Free energy of a four-state model with exclusions on the square lattice

Each site of the infinite square lattice is in one of the states a, b, c, d. Nearest neighbours must form one of the pairs aa, ab, ac, ad, in either order. The states have activities (1, 2, 3, 2). Bound κ = lim Z^(1/N), where Z sums these weights on a rectangle of N sites with free boundaries. The free energy per site is −kT ln κ.

Bounds are rounded outwards (lower ones down, upper ones up), and the gaps between them come from the printed numbers.

Let λₙ and μₙ be the growth factors of Z per row on an open strip and on a cylinder, with rows of n sites. Building Z column by column instead uses a matrix S that is symmetric, because the weights are mirror symmetric. Rayleigh's principle for S, with half of a strip as trial vector, gives κ^(n−m) ≥ λₙ/λₘ for odd m < n, and tr Sⁿ gives κⁿ ≤ μₙ for even n (Calkin–Wilf).

Each growth factor is the top eigenvalue of a transfer matrix T. Rows equivalent under spatial symmetry or exchanging b with d form one class, as do those joined by a slash, which continue alike. Entry (i, j) sums the weights of all rows of class j that can follow one of class i. Rows that are forbidden, or that nothing can follow, are left out.

Strip of 1, on a, b, c: T = [1 4 3; 1 0 0; 1 0 0] has the characteristic factor x² − x − 7, so λ₁ = (1 + √29)/2 ≈ 3.1926.
Strip of 2, on aa, ab, ac: T = [1 8 6; 1 4 3; 1 4 3] has the characteristic factor x² − 8x − 7, so λ₂ = 4 + √23 ≈ 8.7958. Closing it changes nothing, so μ₂ = λ₂.
Strip of 3, on aaa, aab/aac, aba/aca, bab/bac/bad/cac: T = [1 14 7 49; 1 7 7 0; 1 14 0 49; 1 0 7 0] maps (19, 7, 15, 5) to (467, 173, 362, 124), so 362/15 ≤ λ₃ ≤ 124/5. Numerically, λ₃ ≈ 24.493.
Cylinder of 3, on aaa, aab, aac: T = [1 12 9; 1 8 6; 1 8 6] has the characteristic factor x² − 15x − 7, so μ₃ = (15 + √253)/2 ≈ 15.453.
Strip of 4, on aaaa, aaab/aaac, aaba/aaca, abab/abac/abad/acab/acac, baab/baac/baad/caac: T = [1 14 14 98 49; 1 7 14 49 0; 1 14 7 49 49; 1 7 7 49 0; 1 0 14 0 0] maps (57, 30, 35, 26, 8) to (3907, 2031, 2388, 1786, 547), so 2031/30 ≤ λ₄ ≤ 1786/26. Numerically, λ₄ ≈ 68.480.
Cylinder of 4, on aaaa, aaab/aaac, abab/abac/abad/acac: T = [1 28 98; 1 21 49; 1 14 49] has the characteristic factor x³ − 71x² + 287x + 343, so μ₄ ≈ 66.614.
Strip of 5, on aaaaa, aaaab/aaaac, aaaba/aaaca, aabaa/aacaa, aabab/aabac/aabad/aacab/aacac, abaab/abaac/abaad/acaab/acaac, ababa/abaca/abada/acaca, baaab/baaac/baaad/caaac, babab/babac/babad/bacab/bacac/bacad/badab/badac/cabac/cacac: T = [1 14 14 7 98 98 49 49 343; 1 7 14 7 49 49 49 0 0; 1 14 7 7 98 49 0 49 343; 1 14 14 0 0 98 49 49 0; 1 7 14 0 0 49 49 0 0; 1 7 7 7 49 49 0 0 0; 1 14 0 7 98 0 0 49 343; 1 0 14 7 0 0 49 0 0; 1 0 14 0 0 0 49 0 0] maps (21, 8, 16, 9, 6, 4, 14, 5, 5) to (4046, 1540, 3052, 1680, 1183, 742, 2744, 994, 931), so 742/4 ≤ λ₅ ≤ 994/5. Numerically, λ₅ ≈ 192.05.

Each eigenvalue lies between a Rayleigh quotient and the largest ratio (Tv)ᵢ/vᵢ of a positive vector (Collatz–Wielandt), and what follows uses those enclosures unrounded, or the exact values. The table takes the best m, and gives the least gap so far in ln κ over the estimated entropy, Δ ≈ 0.67 per site.
n | m | κ ≥ | κ ≤ | gap/Δ | time
2 | 1 | 2.7550 | 2.9658 | 11% | <0.01 s
3 | 1 | 2.7698 | – | 10% | <0.01 s
4 | 3 | 2.7958 | 2.8569 | 3.2% | <0.01 s
5 | 3 | 2.8001 | – | 3.0% | <0.01 s
6 | 5 | 2.8108 | 2.8393 | 1.5% | 0.04 s
7 | 5 | 2.8132 | – | 1.4% | 0.04 s
8 | 7 | 2.8195 | 2.8345 | 0.79% | 2 s
9 | 7 | 2.8209 | – | 0.72% | 1 s

Parity matters here: μ₃^(1/3) = 2.491 is below κ. The trial vector may also weight the states a, b, c, d along each side of the strip: (1, 30, 30, 30) lifts √(λ₅/λ₃) from 2.8001 to 2.8281.

Altogether 2.8281 ≤ κ ≤ 2.8345, so 1.0396 ≤ ln κ ≤ 1.0419. With all weights raised to the powers 1 ∓ 0.2, μ₈ gives κ ≤ 2.6344 and κ ≤ 3.0587. As ln κ is convex in that power, chords to κ ≥ 2.8281 bound its slope, the mean log weight per site: 0.354 ≤ ⟨ln w⟩ ≤ 0.392. So the entropy has 0.647 ≤ ln κ − ⟨ln w⟩ ≤ 0.688.